Delsarte–Yudin and Cohn–Woo three-point bounds for 29 axes on ℝP⁶ with the Coulomb repulsion 1/r

N = 29 undirected axes in ℝ⁷ act as classical particles. Two at an angle θ have the distance r = sin θ. The energy E sums 1/r over all 406 pairs, and E₀ is its minimum.

Bounds are rounded outwards (lower ones down, upper ones up). The percentages that pairs and triples leave or close come from the printed bounds, and shares of the slack are rounded so that they add up.

With t = cos²θ, a pair has f(t) = 1/(1 − t)^(1/2). The zonal polynomials of ℝP⁶ are P₁ = (7t − 1)/6, P₂ = (33t² − 18t + 1)/16, P₃ = (143t³ − 143t² + 33t − 1)/32, P₄ = (4199t⁴ − 6188t³ + 2730t² − 364t + 7)/384, … By the addition theorem, each structure factor S_k = 1 + (2/29) Σ_pairs P_k(t) is a sum of squares. For h = Σ c_k P_k,
E = 420.5 c₀ − 14.5 h(1) + Σ_pairs (f − h) + 14.5 Σ_(k≥1) c_k S_k,
so E₀ ≥ 420.5 c₀ − 14.5 h(1) if h ≤ f and c₁, c₂, … ≥ 0.

Where should h touch f? The uniform moments are ⟨t^j⟩ = 1/7, 1/21, 5/231, … If S₁ to S_m vanished, a particle's 28 partners would have Σ t^j = 29⟨t^j⟩ − 1 = 22/7, 8/21, −86/231, … up to j = m. Rule m, the Gauss or Radau quadrature for these sums, puts w partners at each root t of a polynomial. As f's derivatives are nonnegative, its Hermite interpolant there is an h ≤ f. Each has c_k ≥ 0, and proves E₀ ≥ 14.5 Σ w f. The last column is the rule's own 1 + Σ w P_(m+1)(t), which no real configuration can make negative. All entries are calculated from the unrounded t and w.
m | polynomial | t (w) | f(t) | lower bound | S_(m+1)
1 | 98t − 11 | 0.112 (28) | 1.061 | 430.902 | −0.058
2 | t(33t − 4) | 0 (2.07), 4/33 (25.93) | 1.000, 1.067 | 431.0912 | 1.9
At m = 3, 33t² + 486t − 55 has a root outside (0, 1). Rule 2 has S₄ = 0.56, S₅ = 1.1, S₆ = 1.1, S₇ = 0.83, S₈ = 1.1, and nothing negative up to k = 14, so by duality those degrees add nothing.

For an explicit h of degree 2, round the nodes to 0, 0.1, 0.1 (doubled where h is tangent). Calculated unrounded and shown to 5 decimals, f's divided differences are
order 0: 1, 1.05409, 1.05409
order 1: 0.54093, 0.58561
order 2: 0.44681
h = 1 + 0.54093t + 0.44681t(t − 0.1)
= 1 + 0.49624t + 0.44681t²
= 1.09217 + 0.63425 P₁ + 0.21664 P₂.
Here f − h = t(t − 0.1)² f⁽³⁾(ξ)/6 ≥ 0, h(1) = 1.94306 and E₀ ≥ 431.08.

Could real particles follow rule 2? Call its shells A, B. The polynomials ℓ_a = Σ ℓ_ak P_k that are 1 on shell a and 0 on the others are −0.1786 − 7.0714 P₁, 1.1786 + 7.0714 P₁. Sums of their products would be uniform averages, so a pair in shell c, at t, would carry 29 Σ ℓ_ak ℓ_bk P_k(t)/n_k − ℓ_a(1)δ_bc − ℓ_b(1)δ_ac triangles with the other sides a and b, where n_k = 1, 27 counts harmonics. The table uses the unrounded t and ℓ.
ab on c | Gram determinant (best signs) | count
AA on A | 1 | 6.473
AB on A | 0.879 | −5.402
BB on A | 0.758 | 31.33
AA on B | 0.879 | −0.432
AB on B | 0.758 | 2.503
BB on B | 0.721 | 22.426
The count is negative for AB on A and AA on B.

For three distinct particles x, y, z let u = x·y, v = x·z, p = y·z − uv and q = (1 − u²)(1 − v²). The zonal polynomials of the azimuths about x become Q₀ = 1, Q₁ = p, Q₂ = (6p² − q)/5, Q₃ = (8p³ − 3pq)/5, Q₄ = (80p⁴ − 48p²q + 3q²)/35, Q₅ = (24p⁵ − 20p³q + 3pq²)/7, … Averaged over triples, for i, j of the parity of k, M_k[i, j] = 27⟨u^i v^j Q_k⟩ + ⟨u^(i+j) (1 − u²)^k⟩ is positive semidefinite, by the same addition theorem, and the Gram determinant requires q ≥ p². A semidefinite program adds this up to total degree D, and interval arithmetic verifies its bound (D = 24 lost precision and is left out).
D | moments | nearest shells t (w) with w > 0.06, uncertified | lower bound | seconds
8 | 14 | 0 (1.9), 0.12 (25.9), 0.24 (0.2) | 431.0963 | 0.2
12 | 33 | 0.04 (4.1), 0.11 (15.2), 0.14 (8.7) | 431.1061 | 0.4
16 | 63 | 0.0002 (0.9), 0.09 (14.1), 0.14 (13) | 431.1069 | 0.9
20 | 107 | 0.001 (0.9), 0.09 (13.9), 0.14 (13.2) | 431.1070 | 4.7

The best of 1000 numerical descents has, numerically, 3 kinds of site (21 + 7 + 1). Its pairs lie at t = 0.020 (×21), 0.065 (×21), 0.095 (×105), 0.119 (×105), 0.120 (×105), 0.164 (×42), 0.263 (×7), where f = 1.010, 1.034, 1.051, 1.066, 1.066, 1.094, 1.165 (at the unrounded t). Its verified energy gives 431.1070 ≤ E₀ ≤ 431.1842. Random positions average 448.41, so the correlation energy (the amount that the upper bound saves) is 17.23. Pairs alone leave 0.54% of the correlation energy. Triples close 5.5% of that at D = 8, 16.0% at D = 12, 16.9% at D = 16 and 17.0% at D = 20, leaving 0.45%.

At D = 12 the gain over pairs (uncertified) falls to 13% without M₁, 24% without M₂ and under 1% without M₃. It stays above 95% without any one of q ≥ p², M₀, M₄ and M₅. These tests don't cover the other constraints. At D = 20, S₁ to S₄ are 0, 0.0011, 1.9, 0.53 in the relaxed optimum (where 0 means under 10⁻⁴) and 0.00023, 0.018, 1.9, 0.54 in the trial. On the trial, the certificate's slack comes from M₃ (41%), penalized triangles (32%), M₂ (17%), M₄ (8%) and smaller terms (2%). No pair's slack can exceed the gap, so interval bounds on it show that a ground state has every r ≥ 0.3.